Bounds on BeLiHe⁷⁺ (line with spacings R and 2R, R = 0.8 bohr) carried over from other molecules

Two electrons move in the continuum around fixed nuclei: Li, He and Be lie on a line in that order, with spacings R and 2R, where R = 0.8. In atomic units Ĥ = h₁ + h₂ + 1/r₁₂, with h = −∇²/2 − 3/r_Li − 2/r_He − 4/r_Be. Energies omit the nuclear repulsion, 6/0.8 + 8/1.6 + 12/2.4 = 17.5. The point group is C∞v, of whose rotations about the z axis only multiples of 45° are used to sort the states. How well do certified results for other charges and sizes bound the energy E of its lowest singlet and triplet, with no new integral?

Bounds are rounded outwards (lower ones down, upper ones up), with L/κ and its weighted sum rounded down and the cost of missing charge up. Percentages come from the printed numbers.

Let another molecule have the certified lower bound L, and fit on some of these centres when enlarged κ times. Scaling gives κT − ΣZ/r + 1/r₁₂ ≥ L/κ with its charges Z, where T is the kinetic energy. From a library of solved molecules of comparable charge and size, a linear program picks some, with weights w that use no more repulsion than Ĥ has (Σw ≤ 1), and leave a share t = 1 − Σwκ ≥ 0 of T. If charges totalling z are missing once w is rounded down, they and tT are bounded like a hydrogenic atom, which costs z²/t for singlets and 5z²/(8t) for triplets. Then E is at least Σ wL/κ less that cost. Each row names a molecule, its charges and the centres that it is put on, and κ is the first two centres' distance here over that in the molecule (rounded up if irrational).

singlets of diatomics | L | κ | Z at Li | Z at He | Z at Be | L/κ | w
Li₂⁴⁺ (3, 3) on Li, He | −13.512 | 0.8/1.25 = 0.64 | 3 | 3 | 0 | −21.113 | 1/6
Be₂⁶⁺ (4, 4) on Li, Be | −18.805 | 2.4/2.5 = 0.96 | 4 | 0 | 4 | −19.589 | 1/24
C₂¹⁰⁺ (6, 6) on He, Be | −44.857 | 1.6/1.25 = 1.28 | 0 | 6 | 6 | −35.045 | 0.25
N₂¹²⁺ (7, 7) on Li, Be | −57.682 | 2.4/1.5 = 1.6 | 7 | 0 | 7 | −36.052 | 1/3
weighted sum |  | 1 | 3 | 2 | 4 | −25.1137 | 19/24

No charge is missing, so E ≥ −25.1137.

singlets of up to three centres | L | κ | Z at Li | Z at He | Z at Be | L/κ | w
LiHe₂⁵⁺ (2, 2, 3) on Li, He, Be | −11.439 | 0.8/1 = 0.8 | 2 | 2 | 3 | −14.299 | 0.5
Li₂He⁶⁺ (3, 2, 3) on Li, He, Be | −13.951 | 0.8/1 = 0.8 | 3 | 2 | 3 | −17.439 | 0.25
N₂¹²⁺ (7, 7) on Li, Be | −57.682 | 2.4/1.5 = 1.6 | 7 | 0 | 7 | −36.052 | 5/28
N₂¹²⁺ (7, 7) on He, Be | −62.137 | 1.6/1 = 1.6 | 0 | 7 | 7 | −38.836 | 1/14
weighted sum |  | 1 | 3 | 2 | 4 | −20.7212 | 1

No charge is missing, so E ≥ −20.7212. From above, the library's best singlet trial function for this shape, that of LiHe₂⁵⁺ (2, 2, 3) on Li, He, Be, with κ = 0.8, has T ≤ 6.774, 1/r₁₂ ≤ 0.460 and Σ1/r ≥ 1.863 at Li, 2.335 at He and 3.424 at Be, so E ≤ 6.774/0.8² + (0.460 − 3·1.863 − 2·2.335 − 4·3.424)/0.8 ≤ −18.784.

triplets of diatomics | L | κ | Z at Li | Z at He | Z at Be | L/κ | w
LiHe³⁺ (3, 2) on He, Be | −7.841 | 1.6/3 = 8/15 | 0 | 3 | 2 | −14.702 | 0.464
Li₂⁴⁺ (3, 3) on Li, He | −12.860 | 0.8/1.25 = 0.64 | 3 | 3 | 0 | −20.094 | 0.071
BeLi⁵⁺ (4, 3) on He, Be | −14.909 | 1.6/2.5 = 0.64 | 0 | 4 | 3 | −23.296 | 0.023
NB¹⁰⁺ (7, 5) on He, Be | −45.865 | 1.6/1.25 = 1.28 | 0 | 7 | 5 | −35.833 | 0.042
N₂¹²⁺ (7, 7) on Li, Be | −57.681 | 2.4/1.5 = 1.6 | 7 | 0 | 7 | −36.051 | 0.398
weighted sum |  | 9358/9375 | 2.999 | 1.991 | 3.993 | −24.6375 | 0.998

With z = 0.001 + 0.009 + 0.007 and t = 17/9375, E ≥ −24.6375 − 0.0997 = −24.7372.

triplets of up to three centres | L | κ | Z at Li | Z at He | Z at Be | L/κ | w
BHe₂⁷⁺ (2, 2, 5) on Li, He, Be | −21.598 | 0.8/0.8 = 1 | 2 | 2 | 5 | −21.598 | 5/18
Li₂He⁶⁺ (3, 2, 3) on Li, He, Be | −13.885 | 0.8/1 = 0.8 | 3 | 2 | 3 | −17.357 | 17/36
Li₃⁷⁺ (3, 3, 3) on Li, He, Be | −17.913 | 0.8/0.8 = 1 | 3 | 3 | 3 | −17.913 | 1/6
N₂¹²⁺ (7, 7) on Li, Be | −57.681 | 2.4/1.5 = 1.6 | 7 | 0 | 7 | −36.051 | 1/36
FC¹³⁺ (9, 6) on Be, Li | −72.637 | 2.4/1 = 2.4 | 6 | 0 | 9 | −30.266 | 1/18
weighted sum |  | 1 | 3 | 2 | 4 | −19.8642 | 1

No charge is missing, so E ≥ −19.8642. From above, the library's best triplet trial function for this shape, that of LiHeH⁴⁺ (2, 1, 3) on Li, He, Be, with κ = 0.64, has T ≤ 6.442, 1/r₁₂ ≤ 0.289 and Σ1/r ≥ 2.171 at Li, 1.370 at He and 3.286 at Be, so E ≤ 6.442/0.64² + (0.289 − 3·2.171 − 2·1.370 − 4·3.286)/0.64 ≤ −18.816.

Solving this system directly shows the losses. In brackets is each bound's distance from the direct upper bound, relative to the ionization energy (the ion's ground energy, from a separate trial function, less this level's upper bound: −10.519 + 19.138 = 8.619 for ¹Σ⁺, −10.519 + 19.117 = 8.598 for ³Σ⁺):

spin | direct enclosure | direct, without electron repulsion | carried lower bounds | carried upper bound
singlet | [−19.13942, −19.13800] | −21.044 (22%) | −25.1137 (69%), −20.7212 (18%) | −18.784 (4.1%)
triplet | [−19.1172001, −19.1171216] | −19.603 (5.7%) | −24.7372 (65%), −19.8642 (8.7%) | −18.816 (3.5%)